Temple and Schur bounds for Ni₄Cu₂ as a 2×3 grid

Sites 1, 3, 4, 6 are Ni²⁺ (s = 1); sites 2, 5 are Cu²⁺ (s = 1/2). H = Σ J Sᵢ·Sⱼ over 7 bonds (model values, cm⁻¹):
J = 60 on 1–2, 2–3, 4–5, 5–6
J = 10 on 2–5
J = 5 on 1–4
J = 4 on 3–6
Bound E(S), the lowest energy of total spin S, and find the ground state's spin.

Bounds are rounded outwards (lower ones down, upper ones up), and the squared elements w and the terms of Schur's sum are rounded up. Errors and differences come from the printed numbers.

With S(…) summing spins, H is H₀ = 60 S(1,3)·S₂ + 60 S(4,6)·S₅ plus V = 5 S₁·S₄ + 10 S₂·S₅ + 4 S₃·S₆. If S(1,3), S(1,2,3), S(4,6) and S(4,5,6) have spins a, b, c and d, H₀ has Kambe's levels ε = −30 a(a+1) + 30 b(b+1) − 30 c(c+1) + 30 d(d+1) − 45. Piece by piece,
  5 S₁·S₄ ≥ −5×1×(1 + 1) = −10
  10 S₂·S₅ ≥ −10×(1/2)×(1/2 + 1) = −7.5
  4 S₃·S₆ ≥ −4×1×(1 + 1) = −8
So V ≥ −10 − 7.5 − 8 = −25.5.

By Weyl, a sector's nth level is at least its nth ε − 25.5; ρ is this bound for n = 2. Its first Kambe state has ⟨H⟩ = η ≥ E, where each bond of V adds J × projection factors × the dot product of the groups it joins. V's squared elements w to other states follow from 6j symbols, and only nonzero ones are listed. Temple gives E ≥ η − Σw/(ρ − η) if η < ρ. The Schur complement gives E ≥ L if L < ρ and Σ w/(ε − 25.5 − L) ≤ η − L.

S = 0, 9 multiplets: (a, b, c, d) = (2, 3/2, 2, 3/2) at ε = −180, (1, 1/2, 1, 1/2) at −120, (0, 1/2, 1, 1/2) at −60, (1, 1/2, 0, 1/2) at −60, …
  η = −180 + 5×(3/5)×(3/5)×(−15/4) + 10×(−1/5)×(−1/5)×(−15/4) + 4×(3/5)×(3/5)×(−15/4) = −193.65, and ρ = −145.5.
  To (1, 1/2, 1, 1/2) at −120: w = (5 + 4)²×25/72 = 28.125
  To (1, 3/2, 2, 3/2) at −60: w = (5 − 4)²×9/80 = 0.1125
  To (2, 3/2, 1, 3/2) at −60: w = (5 − 4)²×9/80 = 0.1125
  To (1, 3/2, 1, 3/2) at 60: w = (5 + 4)²×1/144 = 0.5625
  To (2, 5/2, 2, 5/2) at 120: w = (5 + 4×10 + 4)²×3/200 = 36.015
  Temple: E ≥ −193.65 − 64.9275/48.15 ≥ −194.999.
  Schur: L = −194.355 works, as 28.125/48.855 + 0.1125/108.855 + 0.1125/108.855 + 0.5625/228.855 + 36.015/288.855 ≤ 0.57569 + 0.00104 + 0.00104 + 0.00246 + 0.12469 = 0.70492 ≤ 0.705.

S = 1, 21 multiplets: (a, b, c, d) = (2, 3/2, 2, 3/2) at ε = −180, (1, 1/2, 2, 3/2) at −150, (2, 3/2, 1, 1/2) at −150, (1, 1/2, 1, 1/2) at −120, …
  η = −180 + 5×(3/5)×(3/5)×(−11/4) + 10×(−1/5)×(−1/5)×(−11/4) + 4×(3/5)×(3/5)×(−11/4) = −190.01, and ρ = −175.5.
  To (1, 1/2, 2, 3/2) at −150: w = (5 − 4)²×1/4 = 0.25
  To (2, 3/2, 1, 1/2) at −150: w = (5 − 4)²×1/4 = 0.25
  To (1, 1/2, 1, 1/2) at −120: w = (5 + 4)²×125/648 = 15.625
  To (1, 3/2, 2, 3/2) at −60: w = (5 − 4)²×121/2000 = 0.0605
  To (2, 3/2, 1, 3/2) at −60: w = (5 − 4)²×121/2000 = 0.0605
  To (1, 1/2, 1, 3/2) at −30: w = (5 + 4)²×5/324 = 1.25
  To (1, 3/2, 1, 1/2) at −30: w = (5 + 4)²×5/324 = 1.25
  To (2, 3/2, 2, 5/2) at −30: w = (3×5 + 2×10 + 3×4)²×9/2500 = 7.9524
  To (2, 5/2, 2, 3/2) at −30: w = (3×5 + 2×10 + 3×4)²×9/2500 = 7.9524
  To (1, 3/2, 1, 3/2) at 60: w = (5 + 4)²×121/32400 = 0.3025
  To (1, 3/2, 2, 5/2) at 90: w = (5 − 4)²×1/500 = 0.002
  To (2, 5/2, 1, 3/2) at 90: w = (5 − 4)²×1/500 = 0.002
  To (2, 5/2, 2, 5/2) at 120: w = (5 + 4×10 + 4)²×63/5000 < 30.26
  Temple: E ≥ −190.01 − 65.2173/14.51 ≥ −194.505.
  Schur: L = −190.635 works, as 0.25/15.135 + 0.25/15.135 + 15.625/45.135 + 0.0605/105.135 + 0.0605/105.135 + 1.25/135.135 + 1.25/135.135 + 7.9524/135.135 + 7.9524/135.135 + 0.3025/225.135 + 0.002/255.135 + 0.002/255.135 + 30.26/285.135 ≤ 0.0166 + 0.0166 + 0.3462 + 0.0006 + 0.0006 + 0.0093 + 0.0093 + 0.0589 + 0.0589 + 0.0014 + 0.0001 + 0.0001 + 0.1062 = 0.6248 ≤ 0.625.

S = 2, 21 multiplets: (a, b, c, d) = (2, 3/2, 2, 3/2) at ε = −180, (1, 1/2, 2, 3/2) at −150, (2, 3/2, 1, 1/2) at −150, (0, 1/2, 2, 3/2) at −90, …
  η = −180 + 5×(3/5)×(3/5)×(−3/4) + 10×(−1/5)×(−1/5)×(−3/4) + 4×(3/5)×(3/5)×(−3/4) = −182.73, and ρ = −175.5.
  To (1, 1/2, 2, 3/2) at −150: w = (5 − 4)²×9/20 = 0.45
  To (2, 3/2, 1, 1/2) at −150: w = (5 − 4)²×9/20 = 0.45
  To (1, 3/2, 2, 3/2) at −60: w = (5 − 4)²×9/2000 = 0.0045
  To (2, 3/2, 1, 3/2) at −60: w = (5 − 4)²×9/2000 = 0.0045
  To (1, 1/2, 1, 3/2) at −30: w = (5 + 4)²×1/36 = 2.25
  To (1, 3/2, 1, 1/2) at −30: w = (5 + 4)²×1/36 = 2.25
  To (2, 3/2, 2, 5/2) at −30: w = (3×5 + 2×10 + 3×4)²×21/2500 < 18.556
  To (2, 5/2, 2, 3/2) at −30: w = (3×5 + 2×10 + 3×4)²×21/2500 < 18.556
  To (1, 1/2, 2, 5/2) at 0: w = (5 − 4)²×1/120 < 0.0083334
  To (2, 5/2, 1, 1/2) at 0: w = (5 − 4)²×1/120 < 0.0083334
  To (1, 3/2, 1, 3/2) at 60: w = (5 + 4)²×1/3600 = 0.0225
  To (1, 3/2, 2, 5/2) at 90: w = (5 − 4)²×7/1500 < 0.0046667
  To (2, 5/2, 1, 3/2) at 90: w = (5 − 4)²×7/1500 < 0.0046667
  To (2, 5/2, 2, 5/2) at 120: w = (5 + 4×10 + 4)²×21/2500 < 20.169
  Temple: E ≥ −182.73 − 62.7385002/7.23 ≥ −191.408.
  Schur: L = −183.245 works, as 0.45/7.745 + 0.45/7.745 + 0.0045/97.745 + 0.0045/97.745 + 2.25/127.745 + 2.25/127.745 + 18.556/127.745 + 18.556/127.745 + 0.0083334/157.745 + 0.0083334/157.745 + 0.0225/217.745 + 0.0046667/247.745 + 0.0046667/247.745 + 20.169/277.745 ≤ 0.05811 + 0.05811 + 0.00005 + 0.00005 + 0.01762 + 0.01762 + 0.14526 + 0.14526 + 0.00006 + 0.00006 + 0.00011 + 0.00002 + 0.00002 + 0.07262 = 0.51497 ≤ 0.515.

S = 3, 13 multiplets: (a, b, c, d) = (2, 3/2, 2, 3/2) at ε = −180, (1, 3/2, 2, 3/2) at −60, (2, 3/2, 1, 3/2) at −60, (2, 3/2, 2, 5/2) at −30, …
  η = −180 + 5×(3/5)×(3/5)×(9/4) + 10×(−1/5)×(−1/5)×(9/4) + 4×(3/5)×(3/5)×(9/4) = −171.81, and ρ = −85.5.
  To (1, 3/2, 2, 3/2) at −60: w = (5 − 4)²×81/2000 = 0.0405
  To (2, 3/2, 1, 3/2) at −60: w = (5 − 4)²×81/2000 = 0.0405
  To (2, 3/2, 2, 5/2) at −30: w = (3×5 + 2×10 + 3×4)²×6/625 < 21.21
  To (2, 5/2, 2, 3/2) at −30: w = (3×5 + 2×10 + 3×4)²×6/625 < 21.21
  To (1, 1/2, 2, 5/2) at 0: w = (5 − 4)²×1/24 < 0.04167
  To (2, 5/2, 1, 1/2) at 0: w = (5 − 4)²×1/24 < 0.04167
  To (1, 3/2, 1, 3/2) at 60: w = (5 + 4)²×1/400 = 0.2025
  To (1, 3/2, 2, 5/2) at 90: w = (5 − 4)²×2/375 < 0.005334
  To (2, 5/2, 1, 3/2) at 90: w = (5 − 4)²×2/375 < 0.005334
  To (2, 5/2, 2, 5/2) at 120: w = (5 + 4×10 + 4)²×9/2500 = 8.6436
  Temple: E ≥ −171.81 − 51.441108/86.31 ≥ −172.407.
  Schur: L = −172.209 works, as 0.0405/86.709 + 0.0405/86.709 + 21.21/116.709 + 21.21/116.709 + 0.04167/146.709 + 0.04167/146.709 + 0.2025/206.709 + 0.005334/236.709 + 0.005334/236.709 + 8.6436/266.709 ≤ 0.0005 + 0.0005 + 0.1818 + 0.1818 + 0.0003 + 0.0003 + 0.001 + 0.0001 + 0.0001 + 0.0325 = 0.3989 ≤ 0.399.

Diagonalization certifies −194.1804 ≤ E(0) ≤ −194.1803. Errors from that upper end, relative to η − E ≈ −193.65 + 194.1803 = 0.5303, with Schur and Ritz keeping the lowest Kambe states exactly:
  Weyl: ≥ −205.5 (2135%)
  Temple: ≥ −194.999 (154%)
  1 state: ≥ −194.355 (33%), ≤ −193.65 (100%)
  2 states: ≥ −194.1838 (0.66%), ≤ −194.050 (25%)
  6 states: ≥ −194.1835 (0.60%), ≤ −194.052 (24%)
  8 states: ≥ −194.1843 (0.75%), ≤ −194.059 (23%)
Schur's bound holds at every size, but need not rise with it.
Second-order perturbation theory, −193.65 − 28.125/60 − 0.1125/120 − 0.1125/120 − 0.5625/240 − 36.015/300 ≈ −194.243, is too low by 12% of η − E.

For other spins Weyl gives E(4) ≥ −55.5 from (2, 3/2, 2, 5/2), E(5) ≥ 94.5 from (2, 5/2, 2, 5/2). So S = 0 is lowest, by between −190.635 + 194.1803 = 3.5453 and −190.01 + 194.1804 = 4.1704 cm⁻¹.